Heat-bath dynamics of the Blume–Emery–Griffiths chain

Each site of an infinite chain has a spin +, 0 or −. There may be no bond +− or −+. A configuration's weight has a factor 3 for each bond ++ or −− and 2 for each spin 0. At rate 1 each site is redrawn given all the others. Bound the generator's gap Δ in equilibrium.

All bounds are rounded outwards (lower ones down, upper ones up). The percentage width comes from the printed bounds, as does the percentage after “at least”, which is rounded down.

Minus the generator is H = Σhᵢ, with projectors hᵢ = 1 − (conditional average over site i). In each context, with a dot for that site, the odds of +:0:− are
9:2:0 in +·+
3:2:0 in +·0 0·+
1:2:1 in 0·0
0:2:3 in 0·− −·0
0:2:9 in −·−
Elsewhere its value is forced.
The moves connect all fillings of 2 or more sites, so only constants are invariant.

Path coupling gives Δ ≥ κ if a one-site difference between two copies always heals faster, by κ, than it spreads. The same update rule extends to forbidden configurations, so the copies may pass through those. The difference heals at rate 1, and spreads at the total variation by which it shifts a neighbour's law. When the site beyond is +, 0, −, that is:
difference | either side | worst total
+/0 | 12/55, 7/20, 3/5 | 6/5
+/− | 9/11, 3/5, 9/11 | 18/11
0/− | 3/5, 7/20, 12/55 | 6/5
So κ = 1 − 18/11 = −7/11, which fails.

On 2 free sites (in parentheses) between fixed ones, the nonzero blocks of H are
+(++,+0,0+,00)+ (and 1 more with this spectrum): [[20,−10,−10,0], [−45,67,0,−22], [−45,0,67,−22], [0,−33,−33,66]]/55, eigenvalues 0, 43/55, 67/55, 2
+(++,+0,0+,00,0−)0 (and 3 more with this spectrum): [[128,−88,−40,0,0], [−132,220,0,−88,0], [−180,0,345,−110,−55], [0,−132,−55,242,−55], [0,0,−55,−110,165]]/220, characteristic polynomial x(x − 1)(x − 2)(1100x² − 2200x + 851), eigenvalues 0, 0.524, 1, 1.48, 2
+(+0,00,0−)− (and 1 more with this spectrum): [[2,−2,0], [−3,6,−3], [0,−2,2]]/5, eigenvalues 0, 2/5, 8/5
0(++,+0,0+,00,0−,−0,−−)0: [[16,−8,−8,0,0,0,0], [−12,27,0,−10,0,−5,0], [−12,0,27,−10,−5,0,0], [0,−5,−5,20,−5,−5,0], [0,0,−5,−10,27,0,−12], [0,−5,0,−10,0,27,−12], [0,0,0,0,−8,−8,16]]/20, eigenvalues 0, 2/5, 9/10, 11/10, 8/5, …

A short certificate, checked exactly, is M = 0.12{h₁,h₂} + 0.75{h₂,h₃} + 0.13{h₃,h₄} + 0.5{h₁,h₃} + 0.5{h₂,h₄} + {h₁,h₄} + ΣᵢΣ_P aᵢ(P) Pᵢ ≥ 0, where h = ΣP, with one projector P for each context:
context | a₁, a₂, a₃, a₄ | 1 − Σa
+·+, −·− | −0.04, 0.5, 0.5, 0.01 | 0.03
+·0 | 0.1, 0.57, 0.3, 0 | 0.03
0·+ | −0.03, 0.35, 0.55, 0.1 | 0.03
0·0 | 0.12, 0.35, 0.36, 0.14 | 0.03
0·− | −0.03, 0.33, 0.55, 0.12 | 0.03
−·0 | 0.1, 0.57, 0.33, −0.03 | 0.03
The anticommutators have total weight 1 at each distance up to 3, as in H², and farther terms commute and have products ≥ 0. So the translates of M add up to at most H² − 0.03H, and Δ ≥ 0.03.

The transfer matrix on +, 0, − is [[3,2,0], [1,2,1], [0,2,3]]. From (x − 3)(x² − 5x + 2) = 0 its top eigenvalue is (5 + √17)/2, with left vector (1, 1.562, 1) and right (1, 0.7808, 1). Unrounded, these give P(++) = 0.204, P(+0) = 0.106, P(0+) = 0.106, P(00) = 0.166, P(0−) = 0.106, P(−0) = 0.106, P(−−) = 0.204, which add up to 1 before rounding.

Upper bounds. A test function Σₓe^(ikx)uₓ gives Δ ≤ f/S, its Dirichlet form over its variance, per site. Below, [w] is 1 where the string w occurs and 0 elsewhere. For u = spin at k = 0, f sums probability × rate × |change|² over one direction of each move that contributes: +(0→+)+ 0.02986 × 9/11 × 1; +(0→+)0 0.04662 × 3/5 × 1; 0(0→+)+ 0.04662 × 3/5 × 1; 0(0→+)0 0.07281 × 1/4 × 1; 0(−→+)0 0.03640 × 1/4 × 4; 0(−→0)0 0.03640 × 1/2 × 1; 0(−→0)− 0.06994 × 2/5 × 1; −(−→0)0 0.06994 × 2/5 × 1; −(−→0)− 0.1344 × 2/11 × 1. S is the Fourier sum of the covariances at all distances, and both come from unrounded values. The best few distinct bounds from each length of string, with k the best multiple of π/2 or π/3 for each u:
u | mean | covariance at distance 0, 1, … | k | S | f | Δ ≤
spin | 0 | 0.621, 0.409, 0.269 | 0 | 3.008 | 0.2336 | 0.0777
[+] | 0.311 | 0.214, 0.108, 0.0677 | 0 | 0.8234 | 0.1077 | 0.131
[0] | 0.379 | 0.235, 0.0226, 0.00217 | 0 | 0.28534 | 0.19716 | 0.691
[+] − [0] | −0.0681 | 0.685, 0.153, 0.0721 | 0 | 1.394 | 0.5020 | 0.361
[++] | 0.204 | 0.163, 0.0926, 0.0466 | 0 | 0.6113 | 0.1537 | 0.252
[+0] | 0.106 | 0.0950, −0.0113, −0.00109 | 0 | 0.0700 | 0.0517 | 0.739
[+++] | 0.134 | 0.116, 0.0703, 0.0401 | 0 | 0.451 | 0.179 | 0.397
[++0] | 0.0699 | 0.0650, −0.00489, −0.00489 | 0 | 0.04444 | 0.03258 | 0.734
Optimizing u on 2, 3, 4, 5, 6 sites (4, 10, 24, 58, 140 parameters, 0.1 s) gives Δ ≤ 0.0760, 0.0724, 0.0718, 0.0716, 0.0716 at k = 0.

Lower bounds. Let εₘ be the least nonzero level of m consecutive terms with the worst fixed boundary. Terms more than 1 apart commute, so their products are ≥ 0, and ‖h‖ ≤ 1. Squaring the block and adding its translates, as Knabe did, then gives Δ ≥ (mεₘ − 1)/(m − 1), which no length below makes positive. Gosset and Mozgunov's weights j(m + 1 − j) on the terms give (28/27)(ε₆ − 3/28) at m = 6. More flexibly, a semidefinite program makes Σᵢⱼhᵢhⱼ/(m − |i − j|) − γΣhᵢ/m + Y⊗1 − 1⊗Y ≥ 0 on the block, where Y acts on the excited states of m − 1 terms, within each class of strings that they connect. Over all translates Y cancels and only distant products are missing, so H² ≥ γH and Δ ≥ γ.
m | largest matrix | εₘ ≥ | that boundary | Gosset–Mozgunov | unknowns in Y | γ | seconds
2 | 7 | 2/5 | +…− | none | 9 | fails (≈ −0.20) | 0.02
3 | 17 | 0.2400 | 0…0 | none | 79 | fails (≈ −0.0026) | 0.04
4 | 41 | 0.1763 | 0…0 | none | 528 | 0.0540 | 0.2
5 | 99 | 0.1444 | 0…0 | 0.00168 | 3244 | 0.0669 | 8
6 | 239 | 0.1258 | 0…0 | 0.0193 | – | not run | 0.1

What mattered at m = 4. Each version of that inequality is limited by a worst block state (uncertified), whose products at distance 0, 1, … add up to about the best γ, in units of its energy. With Y = 0 it has 14, 36, 36, 14% of its energy on successive terms, whereas Y forces equal shares.
version | % of its energy in the leading contexts | products by distance | γ
Y = 0 | 0·0: 48.8, +·0: 10.4, 0·+: 10.4, 0·−: 10.4, the rest: 20.0 | 1.000, −1.113, 0.026, 0.001 | none
no products beyond distance 1 | 0·0: 48, +·0: 11, 0·+: 11, 0·−: 11, the rest: 19 | 1.000, −1.041 | none
full | 0·0: 38.1, +·0: 12.6, 0·+: 12.6, 0·−: 12.6, the rest: 24.1 | 1.0000, −0.9539, 0.0075, 0.0005 | 0.0540

So 0.0669 ≤ Δ ≤ 0.0716, a width of 6.6% of the upper bound. The level ε₆ exceeds Δ by at least 75%.